Which excitation classes a density-matrix bound needs: singlet CaBe at 4.9 Å, (4e, 8o)

The bond is stretched from 3.35 to 4.9 Å. H is the Coulomb Hamiltonian of 4 electrons in the 8 natural orbitals of a ¹A₁ CASSCF/cc-pVDZ solution, with 10 inner orbitals (6 a₁, 2 b₁, 2 b₂) kept full. This finite model is defined by its integrals in double precision, and its lower bounds say nothing about the continuum.

Orbitals (C2v labels; main atomic weights):
1 (a₁): σ; Ca 4s 81%, Be 2s 18%
2 (a₁): σ*; Be 2s 81%, Ca 4s 18%
3 (a₁): σ; Be 2p 65%, Ca 4p 34%
4 (b₁), 5 (b₂): Be 2pπ
6 (b₁), 7 (b₂): π*; Ca 4p 86%, Be 2p 12%
8 (a₁): σ*; Ca 4p 63%, Be 2p 34%

The determinant Φ with occupations |22000000⟩ lies at −691.3209 hartree. E is H's lowest singlet eigenvalue, in millihartree (mEh) from there, and −E will be called the correlation energy. If operators are sorted by whether each index is filled or empty in Φ, which classes tighten the lower bound?

Energy bounds are rounded outwards (lower ones down, upper ones up). The gaps and percentages that follow come from the printed numbers.

⟨H⟩ is linear in the one- and two-electron density matrices (the moments), so its minimum under conditions that every state obeys is a lower bound, here certified in interval arithmetic. The minimizing moments are called the optimum. With annihilators a, occupations n = a†a and their total N, ⟨B†B⟩ ≥ 0 for any linear combination B of monomials aa (D), a†a† (Q) or a†a (G). For aaa (T1) or a†aa (T2), the three-electron terms cancel in ⟨B†B + BB†⟩ ≥ 0. The moments are spin-invariant, and obey the sum rules ⟨X(N − 4)⟩ = ⟨XS_z⟩ = 0 for X = 1 or a†a.

Full CI (104 ¹A₁ functions) gives a state Ψ with the leading weights |22000000⟩ 0.822, |20020000⟩ 0.017, |20002000⟩ 0.017, |11100001⟩ 0.015, |20200000⟩ 0.013, |02000200⟩ 0.013 and occupations 1.825, 1.801, 0.072, 0.066, 0.066, 0.060, 0.060, 0.050. Ψ proves E ≤ −70.5513 and is numerically exact, so a lower bound's gap to that is its own slack. DQG gives E ≥ −71.206 in 0.2 s, a gap of 0.6547 mEh, or 0.93% of the correlation energy.

Write o for an annihilator on the filled orbitals 1 and 2, and v for one on the empty 3, 4, 5, 6, 7 and 8. The column Φ has ⟨B†B⟩, or ⟨B†B + BB†⟩, in Φ for a monomial B on distinct spin orbitals. Moments are uncertified. Barring one class of monomials from the B of DQG gives:
class | monomials | Φ | E ≥ without it | factor on the gap
oo (D) | C(4,2) = 6 | 1 | −92.7 | ×33.8
ov (D) | 4×12 = 48 | 0 | −72.315 | ×2.69
vv (D) | C(12,2) = 66 | 0 | −101.9 | ×47.9
o†o† (Q) | C(4,2) = 6 | 0 | −71.206 | ×1.00
o†v† (Q) | 4×12 = 48 | 0 | −71.206 | ×1.00
v†v† (Q) | C(12,2) = 66 | 1 | −71.206 | ×1.00
o†o (G) | 4×4 = 16 | 0 | −132.7 | ×94.9
o†v (G) | 4×12 = 48 | 0 | −90.7 | ×30.8
v†o (G) | 12×4 = 48 | 1 | −84.74 | ×21.7
v†v (G) | 12×12 = 144 | 0 | −134.0 | ×96.9

Without vv, the optimum violates D, for example on orbitals 2 [σ*] and 4 [Be 2pπ]. Take B₁ = a₂↓a₂↑ and B₂ = a₄↓a₄↑.
rounded mean of | Ψ | optimum
B₁†B₁ = n₂↑n₂↓ | 0.874 | 0.796
B₂†B₂ = n₄↑n₄↓ | 0.026 | 0.000
B₁†B₂ = a†₂↑a†₂↓a₄↓a₄↑ | −0.129 | −0.168
In the last column B₂ has a mean square of about zero, which by Cauchy–Schwarz leaves no room for such a cross term. For B = B₁ + 3B₂, ⟨B†B⟩ = 0.796 + 9×0.000 − 6×0.168 = −0.212, against 0.334 in Ψ.

Without v†v, the optimum violates G, for example on orbitals 1, 3 [σ], 4 [Be 2pπ] and 6 [π*]. Take B₁ = a†₆↑a₆↓, B₂ = a†₆↑a₄↓ and B₃ = a†₁↑a₃↓.
rounded mean of | Ψ | optimum
B₁†B₁ = (1−n₆↑)n₆↓ = n₆↓ − n₆↑n₆↓ | 0.006 | 0.150
B₂†B₂ = n₄↓(1−n₆↑) = n₄↓ − n₄↓n₆↑ | 0.025 | 0.104
B₃†B₃ = (1−n₁↑)n₃↓ = n₃↓ − n₁↑n₃↓ | 0.015 | 0.009
B₁†B₂ = (1 − n₆↑)a†₆↓a₄↓ | −0.007 | 0.098
B₁†B₃ = a†₆↓a₆↑a†₁↑a₃↓ = a†₁↑a†₆↓a₆↑a₃↓ | 0.000 | 0.022
B₂†B₃ = a†₄↓a₆↑a†₁↑a₃↓ = a†₁↑a†₄↓a₆↑a₃↓ | 0.000 | −0.039
For B = B₁ − B₂ − 2B₃, the last column gives ⟨B†B⟩ = 0.150 + 0.104 + 4×0.009 − 2×0.098 − 4×0.022 − 4×0.039 = −0.150, against 0.105 in Ψ.

Now add one three-index class to DQG. An eigenvalue is the least value of a condition's mean square over B with coefficients of norm 1, here at the DQG optimum (– if above −10⁻⁵).
class | monomials | Φ | eigenvalue | E ≥ | gap closed
ooo (T1) | C(4,3) = 4 | 1 | – | −71.206 | 0%
oov (T1) | C(4,2)×12 = 72 | 0 | – | −71.206 | 0%
ovv (T1) | 4×C(12,2) = 264 | 0 | – | −71.206 | 0%
vvv (T1) | C(12,3) = 220 | 1 | – | −71.206 | 0%
o†oo (T2) | 4×C(4,2) = 24 | 0 | – | −71.206 | 0%
o†ov (T2) | 4×4×12 = 192 | 0 | −0.0022 | −71.190 | 2.4%
o†vv (T2) | 4×C(12,2) = 264 | 1 | – | −71.206 | 0%
v†oo (T2) | 12×C(4,2) = 72 | 1 | – | −71.206 | 0%
v†ov (T2) | 12×4×12 = 576 | 0 | −0.0036 | −71.029 | 27%
v†vv (T2) | 12×C(12,2) = 792 | 0 | −0.0026 | −71.082 | 19%

Within v†ov, the DQG optimum violates T2, for example on orbitals 1, 3 [σ] and 8 [σ*]. Take B₁ = a†₈↓a₈↑a₁↑ and B₂ = a†₃↓a₃↑a₁↑ (braces are anticommutators).
rounded mean of | Ψ | DQG
{B₁†, B₁} = n₁↑n₈↑(1−n₈↓) + (1−n₁↑)(1−n₈↑)n₈↓ = n₈↓ + n₁↑n₈↑ − n₁↑n₈↓ − n₈↑n₈↓ | 0.0146 | 0.0135
{B₂†, B₂} = n₁↑n₃↑(1−n₃↓) + (1−n₁↑)(1−n₃↑)n₃↓ | 0.0114 | 0.0062
{B₁†, B₂} = [n₁↑ + (1−n₁↑)]a†₃↓a†₈↑a₈↓a₃↑ = a†₃↓a†₈↑a₈↓a₃↑ | −0.0128 | −0.0101
In the last column the cross term's size exceeds the Cauchy–Schwarz limit √(0.0135×0.0062) = 0.0091. For B = 2B₁ + 3B₂, ⟨B†B + BB†⟩ = 4×0.0135 + 9×0.0062 − 12×0.0101 = −0.0114, against 0.0074 in Ψ. Alone, this 2×2 block gives E ≥ −71.194, closing 1.8% of the gap.

Two classes in the same B also bring their cross terms. The best six of the 21 pairs within T1 or T2:
pair | their separate shares | E ≥ | gap closed
v†ov with v†vv | 27% and 19% | −70.839 | 56%
o†vv with v†ov | 0% and 27% | −70.859 | 53%
o†ov with v†ov | 2.4% and 27% | −70.906 | 46%
o†ov with v†vv | 2.4% and 19% | −70.936 | 41%
v†oo with v†vv | 0% and 19% | −70.993 | 33%
v†oo with v†ov | 0% and 27% | −71.018 | 29%

Across v†ov and v†vv, the DQG optimum violates T2, for example on orbitals 2 [σ*], 3 [σ] and 8 [σ*]. Take B₁ = a†₃↓a₈↑a₂↑, B₂ = a†₃↓a₃↑a₂↑, B₃ = a†₈↓a₈↑a₂↑ and B₄ = a†₃↓a₈↑a₃↑.
rounded mean of | Ψ | DQG
{B₁†, B₁} = n₂↑(1−n₃↓)n₈↑ + (1−n₂↑)n₃↓(1−n₈↑) = n₃↓ − n₂↑n₃↓ + n₂↑n₈↑ − n₃↓n₈↑ | 0.02150 | 0.02574
{B₂†, B₂} = n₂↑n₃↑(1−n₃↓) + (1−n₂↑)(1−n₃↑)n₃↓ | 0.01465 | 0.01337
{B₃†, B₃} = n₂↑n₈↑(1−n₈↓) + (1−n₂↑)(1−n₈↑)n₈↓ | 0.01134 | 0.00783
{B₄†, B₄} = n₃↑(1−n₃↓)n₈↑ + (1−n₃↑)n₃↓(1−n₈↑) | 0.00042 | 0.00031
{B₁†, B₂} = [n₂↑(1−n₃↓) − (1−n₂↑)n₃↓]a†₈↑a₃↑ = (n₂↑ − n₃↓)a†₈↑a₃↑ | 0.01186 | 0.00768
{B₁†, B₃} = −[n₂↑n₈↑ − (1−n₂↑)(1−n₈↑)]a†₈↓a₃↓ = (1 − n₂↑ − n₈↑)a†₈↓a₃↓ | −0.01139 | −0.00718
{B₁†, B₄} = [(1−n₃↓)n₈↑ − n₃↓(1−n₈↑)]a†₂↑a₃↑ = −(n₃↓ − n₈↑)a†₂↑a₃↑ | 0.00018 | 0.00095
{B₂†, B₃} = [n₂↑ + (1−n₂↑)]a†₃↑a†₈↓a₈↑a₃↓ = a†₃↑a†₈↓a₈↑a₃↓ | −0.01279 | −0.01006
{B₂†, B₄} = −[n₃↑(1−n₃↓) − (1−n₃↑)n₃↓]a†₂↑a₈↑ = −(n₃↑ − n₃↓)a†₂↑a₈↑ | 0.00017 | −0.00080
{B₃†, B₄} = −[n₈↑ + (1−n₈↑)]a†₂↑a†₃↓a₈↓a₃↑ = −a†₂↑a†₃↓a₈↓a₃↑ | −0.00017 | 0.00080
For B = B₁ + 3B₂ + 5B₃ − 6B₄, the last column gives ⟨B†B + BB†⟩ = 0.02574 + 9×0.01337 + 25×0.00783 + 36×0.00031 + 6×0.00768 − 10×0.00718 − 12×0.00095 − 30×0.01006 + 36×0.00080 − 60×0.00080 = −0.00514, against 0.02745 in Ψ. Alone, this 4×4 block gains next to nothing.

Across o†vv and v†ov, the DQG optimum violates T2, for example on orbitals 1 [σ], 2 [σ*], 3 [σ] and 8 [σ*]. Take B₁ = a†₁↓a₈↓a₃↑, B₂ = a†₈↓a₈↑a₂↓ and B₃ = a†₃↓a₃↑a₂↓, with {B₁†, B₂} = 0.
rounded mean of | Ψ | DQG
{B₁†, B₁} = (1−n₁↓)n₃↑n₈↓ + n₁↓(1−n₃↑)(1−n₈↓) = n₁↓ − n₁↓n₃↑ − n₁↓n₈↓ + n₃↑n₈↓ | 0.89551 | 0.90600
{B₂†, B₂} = n₂↓n₈↑(1−n₈↓) + (1−n₂↓)(1−n₈↑)n₈↓ | 0.01503 | 0.01429
{B₃†, B₃} = n₂↓n₃↑(1−n₃↓) + (1−n₂↓)(1−n₃↑)n₃↓ | 0.01177 | 0.00737
{B₁†, B₃} = [n₃↑ + (1−n₃↑)]a†₃↓a†₈↓a₂↓a₁↓ = a†₃↓a†₈↓a₂↓a₁↓ | 0.01265 | 0.02317
{B₂†, B₃} = [n₂↓ + (1−n₂↓)]a†₃↓a†₈↑a₈↓a₃↑ = a†₃↓a†₈↑a₈↓a₃↑ | −0.01279 | −0.01006
For B = B₁ − 19B₂ − 27B₃, the last column gives ⟨B†B + BB†⟩ = 0.90600 + 361×0.01429 + 729×0.00737 − 54×0.02317 − 1026×0.01006 = −0.13532, against 1.09603 in Ψ. Alone, this 3×3 block gains next to nothing.

From the best pair, classes are added according to the eigenvalue that they expose at the last optimum.
added | eigenvalue | spin-adapted operators | E ≥ | gap over −E | DQG gap closed | seconds
v†ov, v†vv | −0.0039 | 522 | −70.839 | 0.41% | 56% | 1.3
o†ov | −0.0018 | 594 | −70.7406 | 0.27% | 71% | 1.5
o†oo, o†vv | −0.0031 | 706 | −70.5963 | 0.064% | 93% | 1.9
v†oo | −0.00010 | 736 | −70.5664 | 0.021% | 98% | 2.2
ooo, oov, ovv, vvv | not calculated | 960 | −70.5664 | 0.021% | 98% | 2.3

With 54% of the operators, v†ov and v†vv bring 57% of what all of T1 and T2 bring.